Lower bounds from smaller clusters, for a biexciton with hole masses 5 and 3 and electron mass 1

Four point charges move in continuous three-dimensional space, with H = Σ pᵢ²/2mᵢ + Σᵢ<ⱼ qᵢqⱼ/rᵢⱼ and ħ = 1. Particles 1 to 4 have charges +1, +1, −1, −1 and masses 5, 3, 1, 1. E is the bottom of the spectrum, at zero total momentum, with identical particles symmetric in space. Labels such as 13 name groups of particles. Bound E by splitting H.

Bounds are rounded outwards (lower ones down, upper ones up), with each ν in the sums over pairs rounded down. Gaps, and percentages of them, come from the printed numbers.

If H is split into pieces, E is at least the sum of their ground energies. An attraction −g/r with kinetic energy νk²/2, where the momentum k is conjugate to the separation, has the ground energy −g²/(2ν). An isolated pair has ν = 1/mᵢ + 1/mⱼ:
attracting pairs | g | ν | energy alone
13, 14 | 1 | 1.2 | −5/12
23, 24 | 1 | 4/3 | −0.375

Drop the repulsions (12, 34) and divide each particle's kinetic energy equally among its attractions. Rounded down, the pairs get ν₁₃ = ν₁₄ = 0.6; ν₂₃ = ν₂₄ = 2/3, so E ≥ −½[2 × 1/0.6 + 2 × 1/(2/3)] ≥ −3.1667. Better, particle 1 gives 0.5 to 13 and 0.5 to 14; 2 gives 0.5 to 23 and 0.5 to 24; 3 gives 0.53 to 13 and 0.47 to 23; 4 gives 0.53 to 14 and 0.47 to 24. Then ν₁₃ = ν₁₄ = 0.63; ν₂₃ = ν₂₄ = 0.6366, and E ≥ −½[2 × 1/0.63 + 2 × 1/0.6366] ≥ −3.1582.

At zero total momentum p₁ can be eliminated, and any combination Σcₙpₙ with cⱼ − cᵢ = 1 (and c₁ = 0) is conjugate to the separation of i and j. A semidefinite program picks
k₁₃ = 0.36p₂ + p₃ + 0.2p₄, ν₁₃ = 0.843
k₁₄ = 0.36p₂ + 0.2p₃ + p₄, ν₁₄ = 0.843
k₂₃ = −0.42p₂ + 0.58p₃ − 0.14p₄, ν₂₃ = 0.887
k₂₄ = −0.42p₂ − 0.14p₃ + 0.58p₄, ν₂₄ = 0.887
To three decimals, Σνk² is 0.531p₂² + 1.192p₃² + 1.192p₄² + 0.401p₂·p₃ + 0.401p₂·p₄ + 0.386p₃·p₄, and twice the kinetic energy is 0.533p₂² + 1.2p₃² + 1.2p₄² + 0.4p₂·p₃ + 0.4p₂·p₄ + 0.4p₃·p₄. Unrounded, the latter minus the former is positive semidefinite. So E ≥ −½[2 × 1/0.843 + 2 × 1/0.887] ≥ −2.3137.

A triple can also keep part of a repulsion. Each takes a positive part of the kinetic form, which fixes its three ν (rounded here, with their shares of the isolated values; the rest of each is spent in triples that lack that pair). Its energy is at least inf (hφ)/φ for its Hamiltonian h and any φ > 0 (Barta). Here log φ is a polynomial of 255 terms in compactified distances, and Bernstein expansions verify the infimum. With optimized shares:
134: potential −0.45/r₁₃ − 0.45/r₁₄ + 0.5/r₃₄, with ν₁₃ = 0.4303 (36%), ν₁₄ = 0.4303 (36%), ν₃₄ = 0.1864 (9.3%). Its pair 13 alone would have −0.2353, and the triple is above −0.23834.
234: potential −0.44/r₂₃ − 0.44/r₂₄ + 0.5/r₃₄, with ν₂₃ = 0.4808 (36%), ν₂₄ = 0.4808 (36%), ν₃₄ = 0.0857 (4.3%). Its pair 23 alone would have −0.2013, and the triple is above −0.20412.
123 (and likewise 124): potential −0.55/r₁₃ − 0.56/r₂₃ + 0.5/r₁₂, with ν₁₃ = 0.7142 (60%), ν₂₃ = 0.7617 (57%), ν₁₂ = 0.0279 (5.2%). Its pair 13 alone would have −0.2118, and the triple is above −0.26087.
So E ≥ −0.23834 − 0.20412 − 2 × 0.26087 ≥ −0.9642.

Alternatively, keep all six forces. At each distance R of its nuclei, a hydrogen molecule's electrons lie above the clamped curve W(R), which includes 1/R and is bounded below separately. Let −ε(s) be the resulting lower bound on the nuclear motion sk²/2 + W, so that ε(0) = 1.1746. Let 3 and 4 play the molecule's electrons, with an inverse mass of at least a = 1, and keep only the relative motion of 1 and 2, whose inverse masses, rounded down, add up to ν = 0.5333. Scaling gives s = ν/a ≥ 0.53, and E ≥ −ε/a = −1.0170/1 ≥ −1.0170. Better, give a share θ of the whole potential to this molecule, with a = 0.994, and the rest to a second, of opposite charges, in which 1 and 2 play the electrons, with inverse mass b = 0.2. What is left lets the nuclei vibrate with s = (0.5333 − 2b)/a ≥ 0.13 and (2 − 2a)/b ≥ 0.06. So E ≥ −1.0792θ²/a − 1.1066(1 − θ)²/b, whose maximum, near θ = 0.836, is at least −0.9077.

From above, 200 correlated Gaussians give E ≤ −0.8314, in ball arithmetic. Relative to that energy:
pieces | E ≥ | gap | seconds
pairs, equal shares | −3.1667 | 281% | –
pairs, tuned shares | −3.1582 | 280% | –
pairs, mixed momenta | −2.3137 | 178% | 0.02
triples | −0.9642 | 16% | 71
one hydrogen molecule | −1.0170 | 22% | –
two hydrogen molecules | −0.9077 | 9.2% | –
Thus −0.9077 ≤ E ≤ −0.8314, from the row for two hydrogen molecules. Triples close 91% of the gap that pairs leave.

The rest is uncertified. The triples' own trial energies add up to −0.9582, so up to about 4.5% of their gap comes from bounding them, and the rest from the splitting. With the repulsions dropped, the best triples would give about −2.21. In the Gaussian state the repulsion is 0.398 (12) and 0.371 (34), or 52% of the pairs' gap of 1.4823. Each triple's mean in that state exceeds its bound. The last column is the loss, relative to |E|, of the best splitting without that triple and its copies.
triple | mean | excess, over all copies | loss without it
134 | −0.19588 | 0.04246 | 17%
234 | −0.16088 | 0.04324 | 15%
123 (×2) | −0.23734 | 0.04706 | 76%

The relaxations' optimal ⟨1/r⟩, beside the Gaussian state's:
pairs | coupling | pairs' optimum | triples' optimum | Gaussians
12 | +1 | dropped | 0.38 | 0.398
13, 14 | −1 | 1.19 | 0.67 | 0.633
23, 24 | −1 | 1.13 | 0.61 | 0.582
34 | +1 | dropped | 0.27 | 0.371